Using the spin of an open shell in a 2-RDM bound: 5 electrons in 6 orbitals of H₂B···H···SiH₃ with H1 1.21 Å from B and 2.16 Å from Si

The reacting complex H₂B···H···SiH₃, with H1 1.21 Å from B and 2.16 Å from Si, in a straight line. Bond lengths in Å: Si–H6 1.46. We keep 5 electrons in 6 localized ROHF/6-31G* orbitals of the doublet, and freeze the other 20. Filled in the mean field: 1 = σ(H1–B), 2 = σ(Si–H6). Half filled: 3 = sp(Si). Empty: 4 = p(B), 5 = σ*(Si–H6), 6 = σ*(H1–B).

H = Σ h_pq E_pq + ½ Σ (pq|rs)(E_pq E_rs − δ_qr E_ps), where E_pq = a_p†a_q + b_p†b_q, and a and b annihilate up and down electrons. Our bounds are for this finite model, defined by these rounded integrals, with h_pq = h_qp, (pq|rs) = (qp|rs) = (rs|pq) and all others zero. Repulsion integrals under 4 were replaced by their mean field. All energies are in millihartree.
h11 = −1856, h22 = −1795, h33 = −1445, h44 = −1106, h55 = −1119, h66 = −977, h12 = −23, h13 = −33, h15 = −12, h16 = −167, h23 = −47, h25 = 10, h26 = 8, h35 = −64, h36 = 3, h56 = 16
(11|11) = 613, (11|22) = 182, (11|33) = 299, (11|44) = 392, (11|55) = 193, (11|66) = 573, (22|22) = 583, (22|33) = 304, (22|44) = 134, (22|55) = 488, (22|66) = 179, (33|33) = 395, (33|44) = 202, (33|55) = 314, (33|66) = 286, (44|44) = 481, (44|55) = 140, (44|66) = 401, (55|55) = 460, (55|66) = 189, (66|66) = 580
(13|13) = 37, (14|14) = 30, (16|16) = 134, (23|23) = 23, (25|25) = 112, (34|34) = 4, (35|35) = 27, (36|36) = 24, (46|46) = 27
(11|13) = −67, (11|16) = 82, (11|23) = 24, (11|25) = 18, (11|36) = 41, (22|13) = 31, (22|15) = 8, (22|16) = 18, (22|23) = −26, (22|25) = −79, (22|35) = 46, (22|36) = −36, (22|56) = −11, (33|12) = 6, (33|13) = 38, (33|16) = 38, (33|23) = 28, (33|25) = 37, (33|26) = −8, (33|36) = −29, (44|13) = −62, (44|16) = −57, (44|23) = 13, (44|25) = 9, (44|36) = 59, (55|13) = 33, (55|15) = 4, (55|16) = 21, (55|23) = −20, (55|25) = −65, (55|35) = 26, (55|36) = −37, (55|56) = −6, (66|13) = −60, (66|16) = 85, (66|23) = 22, (66|25) = 17, (66|36) = 42
(12|13) = 4, (12|25) = 4, (13|16) = 18, (13|23) = 5, (13|25) = 6, (13|36) = −22, (14|34) = −11, (14|46) = −25, (15|35) = 5, (16|23) = 5, (16|25) = 4, (16|36) = −24, (23|25) = 26, (23|26) = −5, (23|35) = 7, (25|26) = −5, (25|35) = −19, (25|36) = −6, (34|46) = 10, (35|56) = −7

How cheaply can we narrow the window on the energy E of the lowest doublet, and how much comes from its spin alone? The variational 2-RDM (two-electron reduced density matrix) lower bound, or bootstrap, is a semidefinite program. Its unknowns are the one- and two-body moments (expectation values), and it minimizes ⟨H⟩ under conditions that the true state meets. The moments that it finds, the minimizer, need not be those of any state. They can be taken real, and averaged over spin rotations and the changes of orbitals' signs that leave H unchanged. For an open shell, averaging over rotations makes the program smaller but the bound weaker. We start with the sum rules ⟨N⟩ = 5, ⟨E_pq N⟩ = 5⟨E_pq⟩ and ⟨S²⟩ = ¾, and with ⟨O†O⟩ ≥ 0 for every O that removes two electrons (the P condition), adds two (Q) or moves one (G). Our plan from the start is to take the state with Sz = S in place of the average over rotations. In the first step we compare that with some cheap conditions, and then we set a target for the gap. At each later step we try further conditions, going on to larger ones, up to a limit, if none gains much. We shortlist them by their results, and from that list keep the cheapest that meets the target, or else the cheapest that gains at least two thirds as much as the best.

For orbital 1, say, α1 = a1†a1, β1 = b1†b1, α1′ = 1 − α1, n1 = E11, m1 = 2 − n1, S1 is its spin, and s1 and d1 project on single and double occupation. A configuration lists the number of electrons in each orbital. The upper bound comes from a trial state, here the lowest doublet eigenvector, at −5701.725. Its main configurations, with their weights rounded down, are 221000 98.1%, 201020 0.75%, 021002 0.61%, 121001 0.13%, 021200 0.07%, 202010 0.07%. Numbers are computed in floating point unless they are called proved. Proved bounds are rounded outwards. Unproved energies and gains can be off by 1 in their last digit, as we round them so that they add up. Working uses the printed numbers, an expectation value given without working uses the unrounded moments, and a 0 may be a small number rounded.

Step 1. P, Q and G give −5703.731, which leaves a gap of 2.006. We show a few of the moments, rounded, in units of 10⁻⁴. We mostly pick ones that differ a lot from the trial state's, or that a test below depends on.
moment | meaning | trial state | minimizer
d5 | σ*(Si–H6) doubly occupied | 80 | 92
m1m2 | holes in σ(H1–B) times holes in σ(Si–H6) | 4 | 95
m1n5 | holes in σ(H1–B) times electrons in σ*(Si–H6) | 4 | 75
S3·S5 | spin correlation of sp(Si) and σ*(Si–H6) | −1 | 24
S5·S6 | spin correlation of σ*(Si–H6) and σ*(H1–B) | 0 | 1
E61 | an electron from σ(H1–B) to σ*(H1–B) | −7 | −9
E61² | a pair from σ(H1–B) to σ*(H1–B) | −1574 | −1627
Against the trial state, the minimizer changes the terms of H that move no electrons by +2.58. Among the others, it saves most on moving an electron from σ(H1–B) to σ*(H1–B) (−0.95), then a pair from σ(H1–B) to σ*(H1–B) (−0.70), then a pair from σ(Si–H6) to σ*(Si–H6) (−0.48).

In this step we search separately for inequalities that involve the total spin, and reserve up to two numbered tests for them, even if other kinds of test promise more. To find the other numbered tests, we scan thousands of simple inequalities and equations at the minimizer, and pick a few that it breaks, favouring short ones with a large estimated gain.

(1) While σ*(Si–H6) holds one electron, the other orbitals have spin 0 or 1, to make ½ in all. Then S5·S = ½(S² + S5² − (S − S5)²) is ¾ or −¼. So S5·S ≤ ¾ s5.
⟨S5·S⟩ = ⟨¾ s5 + S1·S5 + S2·S5 + S3·S5 + S4·S5 + S5·S6⟩ = ¾(7) + 0 + 0 + 24 + 0 + 1 ≈ 30
⟨¾ s5 − S5·S⟩ = ¾(7) − 30 = −24.75, which is impossible. The trial state gives 1.4.

(2) Let T = S4 + S5, the spin of p(B) and σ*(Si–H6), and R = S − T. They must couple to spin ½, so T·S = ½(S² + T² − R²) is 0 if T² = 0, and otherwise has these ranges: T² = ¾, −¼ to ¾; T² = 2, −½ to 1. So T² − T·S ≥ 0.
⟨T·R⟩ = ⟨S1·S4 + S2·S4 + S3·S4 + S4·S6 + S1·S5 + S2·S5 + S3·S5 + S5·S6⟩ = 0 + 1 + 1 + 1 + 0 + 0 + 24 + 1 = 28
With T·S = T² + T·R, ⟨T² − T·S⟩ = ⟨−T·R⟩ = −28, which is impossible. The trial state gives 1.4.

(3) The spin of sp(Si) can couple to σ*(Si–H6) only while that holds one electron, and S3·S5 is −¾ in a singlet and ¼ in a triplet. So S3·S5 ≤ ¼ s5.
⟨¼ s5 − S3·S5⟩ = ¼(7) − 24 = −22.25, which is impossible. The trial state gives 4.8. Mixing in 22.25/27.05 ≈ 82% of the trial state would repair it, so alone it can close at most that much of the gap.

Erdahl's T1 condition is ⟨O†O + OO†⟩ ≥ 0 for any sum O of products of three annihilators. The three-body terms cancel. T2 is like T1, but for products of a creator followed by two annihilators. Braces limit O to some orbitals. Three sets in braces give the orbitals for each of O's three factors. Doublet or quartet limits O to that spin.
A condition's cost is its number of Lagrange multipliers: one for an equation or inequality, and r(r + 1)/2 for each spin block with r rows, which makes 2034 for P, Q and G. Its least eigenvalue is that of its matrix at the current minimizer, in the moments' units, with a row for each distinct product of operators. Its gain is the rise in the bound when we add it and solve again.
Instead of averaging over rotations, we can take the member |ψ⟩ of the multiplet with Sz = S. Its up and down moments are then separate unknowns, the sum rules say that N↑ − 3, N↓ − 2 and S₊ = Σ a_p†b_p annihilate it, and each block has one change in Sz instead of one spin.
To search for good orbitals for a type of condition, we estimate the gains of many choices, solve with up to three of the most promising, and list the best. Other candidates may just take the orbitals of a numbered test. In all we solve with 12 conditions, and list 9.
condition | cost | least eigenvalue | gain
(3) alone | 1 | – | 0.091
(2) alone | 1 | – | 0.096
(1) alone | 1 | – | 0.100
(1) for every choice of orbitals | 6 | – | 0.132
(2) for every choice of orbitals | 15 | – | 0.146
quartet T1 | 210 | −14 | 0.116
quartet T2 on {1,2,3,6} | 300 | −23 | 0.547
doublet T2 on {1,2,3,5,6}†{2,3,5}{2,3,5} | 1035 | −62 | 0.720
P, Q and G for Sz = S | 5772 | – | 1.643
Taking Sz = S gains most in this table, but we put a low cap on the others' cost. Adding all of T1 instead would gain 1.421 at a cost of 2695. As planned, we take Sz = S from now on, and the gap falls to 0.363. We set a target of 0.04.

Step 2. The unit is now 10⁻⁵.
moment | meaning | trial state | minimizer
m1m2 | holes in σ(H1–B) times holes in σ(Si–H6) | 38 | 890
m1n4 | holes in σ(H1–B) times electrons in p(B) | 378 | 458
α3 − β3 | spin density of sp(Si) | 99549 | 99503
α4 − β4 | spin density of p(B) | 0 | 23
E61² | a pair from σ(H1–B) to σ*(H1–B) | −15745 | −15838

The negative eigenvalues of the whole T1 matrix, over spin orbitals, add up to −1456 in those units, with most weight on products of the orbitals 224 (13%), 156 (9%), 136 (8%) and 256 (7%). Those of T2 add up to −8123, led by 5†24 (7%), 5†25 (4%), 2†16 (3%) and 3†25 (3%).

(4) In a doublet, the spins of σ(H1–B) and σ*(H1–B) are correlated equally along every axis, since 3 S1z S6z − S1·S6 has spin 2, which can't couple ½ to ½.
⟨3 S1z S6z − S1·S6⟩ = ⟨−½ α1′α6 + ½ β1′α6 + ½ α1′β6 + a1†b6†b1a6 − ½ β1′β6⟩ = −½(704) + ½(781) + ½(634) + (−24) − ½(687) = −12, which is impossible.

(5) X = β4 + α6 − α1′ takes integer values, so X(X − 1) ≥ 0.
⟨½X(X − 1)⟩ = ⟨α1′ − α1′β4 − α1′α6 + β4α6⟩ = 770 − 90 − 704 + 12 = −12, which is impossible. The trial state gives 0.2.

We can ask that a few orbitals have a positive reduced density matrix, with only the electron numbers and spins that the other orbitals can complete. Its higher moments are new unknowns, shared with any other condition on those orbitals. Spin-resolved P, Q and G count only the part of O|ψ⟩ whose spin equals its Sz = M ≥ 0. With O′ = [S₊, O] and O″ = [S₊, O′], its squared norm is ⟨O†O⟩ − ⟨O′†O′⟩/(2M + 2) + ⟨O″†O″⟩/(2(2M + 2)(2M + 3)). The quadrupole sum rules say that all two-body operators of spin 2 have zero expectation in a doublet.
We solve with 13 conditions, and list 10.
condition | cost | least eigenvalue | gain
(5) for every choice of orbitals | 60 | – | 0.017
T1 on {1,4,6} | 92 | −23 | 0.048
quadrupole sum rules | 120 | – | 0.085
density matrix of {1,3,6} | 218 | – | 0.082
density matrix of {1,4,6} | 218 | – | 0.061
T2 on {1,2,3,6}†{6}{1,3} | 672 | −61 | 0.046
spin-resolved P | 786 | −23 | 0.020
spin-resolved Q | 786 | −22 | 0.006
T1 on {2,3}{1,2,3}{3,5,6} | 868 | −54 | 0.103
spin-resolved G | 3294 | −85 | 0.126
We keep the quadrupole sum rules, and the gap falls to 0.278.

Step 3.
moment | meaning | trial state | minimizer
m1m2 | holes in σ(H1–B) times holes in σ(Si–H6) | 38 | 1023
m1n5 | holes in σ(H1–B) times electrons in σ*(Si–H6) | 37 | 927
α2 − β2 | spin density of σ(Si–H6) | 62 | 74
α3 − β3 | spin density of sp(Si) | 99549 | 99523
E61 | an electron from σ(H1–B) to σ*(H1–B) | −74 | −77

The negative eigenvalues of T1 add up to −1097, led by 224 (16%), 156 (8%), 235 (7%) and 136 (7%). Those of T2 add up to −6415, led by 5†24 (9%), 5†25 (5%), 2†25 (3%) and 2†16 (3%).

(6) O = 4 a1b4 − 3 a3b4 leads to M = ½, and has O′ = 4 b4b1 − 3 b4b3 and O″ = 0.
⟨O†O⟩ = ⟨16 β4 − 16 α1′β4 + 9 α3β4 − 24 a3†a1β4⟩ = 16(127) − 16(89) + 9(83) − 24(56) = 11
⟨O′†O′⟩ = ⟨16 β4 − 16 β1′β4 + 9 β3β4 − 24 b3†b1β4⟩ = 16(127) − 16(127) + 9(35) − 24(3) = 243
So the part with that spin has a squared norm proportional to 3⟨O†O⟩ − ⟨O′†O′⟩ = 3(11) − 243 = −210, which is impossible. The trial state gives 79.

We solve with 11 conditions, and list 7.
condition | cost | least eigenvalue | gain
T2 on {4}†{2,3,5}{2,3,5} | 168 | −65 | 0.006
density matrix of {1,3,6} | 218 | – | 0.034
T1 on {5}{1,2,3}{2,3,5} | 222 | −24 | 0.034
T1 on {1,2,3,5} | 620 | −38 | 0.060
spin-resolved P | 786 | −13 | 0.034
spin-resolved Q | 786 | −9.8 | 0.008
spin-resolved G | 3294 | −27 | 0.064
The last addition has raised the gain of spin-resolved P from 0.020 to 0.034. We keep T1 on {1,2,3,5}, and the gap falls to 0.218.

Step 4.
moment | meaning | trial state | minimizer
m1m2 | holes in σ(H1–B) times holes in σ(Si–H6) | 38 | 960
m2n4 | holes in σ(Si–H6) times electrons in p(B) | 4 | 455
α2 − β2 | spin density of σ(Si–H6) | 62 | 72
α3 − β3 | spin density of sp(Si) | 99549 | 99528
E61² | a pair from σ(H1–B) to σ*(H1–B) | −15745 | −15816
Against the trial state, the minimizer changes the terms of H that move no electrons by +0.368. Among the others, it saves most on moving a pair from σ(H1–B) to σ*(H1–B) (−0.095), then two electrons from σ(Si–H6) and sp(Si) to σ*(Si–H6) and σ*(H1–B) (−0.069), then a pair from σ(H1–B) to p(B) (−0.069).

The negative eigenvalues of T1 add up to −891, led by 224 (21%), 156 (12%), 234 (8%) and 136 (7%). Those of T2 add up to −5305, led by 5†24 (12%), 5†25 (5%), 2†16 (3%) and 2†25 (3%).

(7) This tests the amplitude for moving a pair from σ(Si–H6) to σ*(Si–H6) with the T2 operators u = b5†b2b4, v = b3†b2b4 and w = a2†b4a5, writing (u,v) for ⟨u†v + vu†⟩.
(u,u) = ⟨β2β4β5′ + β2′β4′β5⟩ = ⟨β4 − β2′β4 + β2′β5 − β4β5⟩ = 129 − 125 + 815 − 83 = 736
(v,v) = ⟨β2β3′β4 + β2′β3β4′⟩ = ⟨β4 + β2′β3 − β2′β4 − β3β4⟩ = 129 + 135 − 125 − 38 = 101
(w,w) = ⟨α2′β4α5 + α2β4′α5′⟩ = ⟨1 − α2′ − β4 − α5 + α2′β4 + α2′α5 + β4α5⟩ = 100000 − 867 − 129 − 939 + 99 + 861 + 97 = 99122
(u,v) = ⟨b5†b3β2′ − b5†b3β4⟩ = 213 − 47 = 166
(u,w) = ⟨−a5†b5†b2a2⟩ = 8675
(v,w) = ⟨−a5†b3†b2a2⟩ = 2820
For O = 9u + 7v − w, (O,O) = 81(736) + 49(101) + 99122 + 126(166) − 18(8675) − 14(2820) = −11027, which is impossible. The trial state gives 15482.

T2′ extends T2 by letting each of its two squares add its own single annihilators, on any of the same orbitals, to O.
We solve with 24 conditions, and list 12. From a long list like this one we also drop some at random, but never the best of all.
condition | cost | least eigenvalue | gain
(7) with any coefficients | 6 | −84 | 0.005
T1 on {1,4,6} | 92 | −3.4 | 0.003
density matrix of {1,3,4} | 218 | – | 0.027
T2 on {2,3,5}†{4}{2,5} | 384 | −94 | 0.008
T1 on {1,3,4,6} | 620 | −7.8 | 0.025
spin-resolved P | 786 | −9.2 | 0.028
spin-resolved Q | 786 | −2.8 | 0.002
T1 on {1,3}{1,2,3}{3,5,6} | 868 | −30 | 0.025
T2′ on {1,3,4} | 1896 | −15 | 0.010
T1 on {2,3,6}{1,2,3,5}{1,3,5,6} | 2462 | −63 | 0.106
T1 on {1,2,3,5,6} | 2660 | −63 | 0.108
spin-resolved G | 3294 | −23 | 0.048
We keep T1 on {2,3,6}{1,2,3,5}{1,3,5,6}, and the gap falls to 0.112.

Step 5.
moment | meaning | trial state | minimizer
d4 | p(B) doubly occupied | 109 | 123
m1m2 | holes in σ(H1–B) times holes in σ(Si–H6) | 38 | 640
m2n4 | holes in σ(Si–H6) times electrons in p(B) | 4 | 401
α2 − β2 | spin density of σ(Si–H6) | 62 | 73
α3 − β3 | spin density of sp(Si) | 99549 | 99534

The negative eigenvalues of T1 add up to −224, led by 224 (63%), 116 (5%), 234 (5%) and 146 (4%). Those of T2 add up to −2616, led by 5†24 (20%), 5†25 (6%), 4†55 (4%) and 6†24 (4%).

(8) X = α3 + α4 − β4 takes integer values, so X(X − 1) ≥ 0.
⟨½X(X − 1)⟩ = ⟨β4 + α3α4 − α3β4 − α4β4⟩ = 124 + 79 − 82 − 123 = −2, which is impossible. The trial state gives 0.

(9) This tests the amplitude for moving a pair from σ(Si–H6) to σ*(Si–H6) with the T2 operators u = b5†a2a4, v = b3†a2a4 and w = b2†a4a5.
(u,u) = ⟨α2α4β5′ + α2′α4′β5⟩ = ⟨α4 − α2′α4 + α2′β5 − α4β5⟩ = 131 − 98 + 763 − 84 = 712
(v,v) = ⟨α2β3′α4 + α2′β3α4′⟩ = ⟨α4 + α2′β3 − α2′α4 − β3α4⟩ = 131 + 85 − 98 − 20 = 98
(w,w) = ⟨β2′α4α5 + β2α4′α5′⟩ = ⟨1 − β2′ − α4 − α5 + β2′α4 + β2′α5 + α4α5⟩ = 100000 − 932 − 131 − 932 + 107 + 907 + 100 = 99119
(u,v) = ⟨b5†b3α2′ − b5†b3α4⟩ = 244 − 27 = 217
(u,w) = ⟨a5†b5†b2a2⟩ = −8681
(v,w) = ⟨a5†b3†b2a2⟩ = −2773
For O = 10u + 3v + w, (O,O) = 100(712) + 9(98) + 99119 + 60(217) + 20(−8681) + 6(−2773) = −6037, which is impossible. The trial state gives 11922. So alone it can close at most 6037/17959 ≈ 34% of the gap.

We solve with 16 conditions, and list 12.
condition | cost | least eigenvalue | gain
(9) alone | 1 | – | 0.003
(8) alone | 1 | – | 0.001
density matrix of {3,4} | 26 | – | 0.001
density matrix of {1,3,6} | 218 | – | 0.021
T1 on {1,3,4,6} | 620 | −6.3 | 0.022
spin-resolved P | 786 | −4.5 | 0.013
spin-resolved Q | 786 | −0.45 | 0.001
T1 on {1,2,3,5,6} | 2660 | −1.5 | 0.002
spin-resolved G | 3294 | −9.3 | 0.020
all of T1 | 8610 | −75 | 0.046
T2 on {2,3,4,5}†{1,2,4}{3,4,5} | 11156 | −81 | 0.009
T2 on {1,2,3,4,5}†{2,3,4,5}{2,3,4,5} | 13140 | −106 | 0.020
The last addition has cut the gain of T1 on {1,2,3,5,6} from 0.108 to 0.002. We keep all of T1, and the gap falls to 0.066.

Step 6.
moment | meaning | trial state | minimizer
m1m2 | holes in σ(H1–B) times holes in σ(Si–H6) | 38 | 462
m1n5 | holes in σ(H1–B) times electrons in σ*(Si–H6) | 37 | 441
α3 − β3 | spin density of sp(Si) | 99549 | 99542
α4 − β4 | spin density of p(B) | 0 | 7
E61² | a pair from σ(H1–B) to σ*(H1–B) | −15745 | −15779

The whole T1 matrix has hardly any negative part. The negative eigenvalues of T2 add up to −848, led by 5†25 (10%), 5†24 (8%), 5†55 (6%) and 2†25 (4%).

We solve with 8 conditions, and list 7.
condition | cost | least eigenvalue | gain
density matrix of {1,3,6} | 218 | – | 0.017
T1 on {1,3,4,6} | 620 | 0.15 | 0.000
spin-resolved P | 786 | −2.3 | 0.005
spin-resolved Q | 786 | −0.17 | 0.001
spin-resolved G | 3294 | −3.4 | 0.009
T2 on {1,2,3,5,6}†{2,3,6}{1,2,3,6} | 12060 | −8.9 | 0.020
T2′ on {1,2,3,5,6}†{2,3,5}{1,2,3,5,6} | 27830 | −102 | 0.058
We keep T2′ on {1,2,3,5,6}†{2,3,5}{1,2,3,5,6}, and the gap falls to 0.008.

That meets the target. All three spin-resolved conditions and the quadrupole sum rules, in place of our additions, would leave 0.191. Leaving out each addition in turn would lose 0.002, 0.000, 0.000, 0.012 and 0.058. So all of T1, the costliest that the target can spare, could now be dropped, which would save 8610 and leave a gap of 0.020. For comparison, P, Q and G for Sz = S would leave 0.082 with all of T1 at a cost of 8610, or 0.000 with all of T2′ at a cost of 109632.

For the conditions that we kept, the Lagrange multipliers write H as a constant plus terms with nonnegative expectation values (a sum-of-squares certificate, too long to print). Rounding them and the trial state, checking in exact arithmetic and rounding the result outwards proves −5701.734 ≤ E ≤ −5701.724.
Evaluating the certificate in the trial state shows where the remaining gap is, rounded so as to add up: 0.002 in G, 0.002 in all of T1 and 0.004 in T2′ on {1,2,3,5,6}†{2,3,5}{1,2,3,5,6}. The other conditions have under 0.001 each.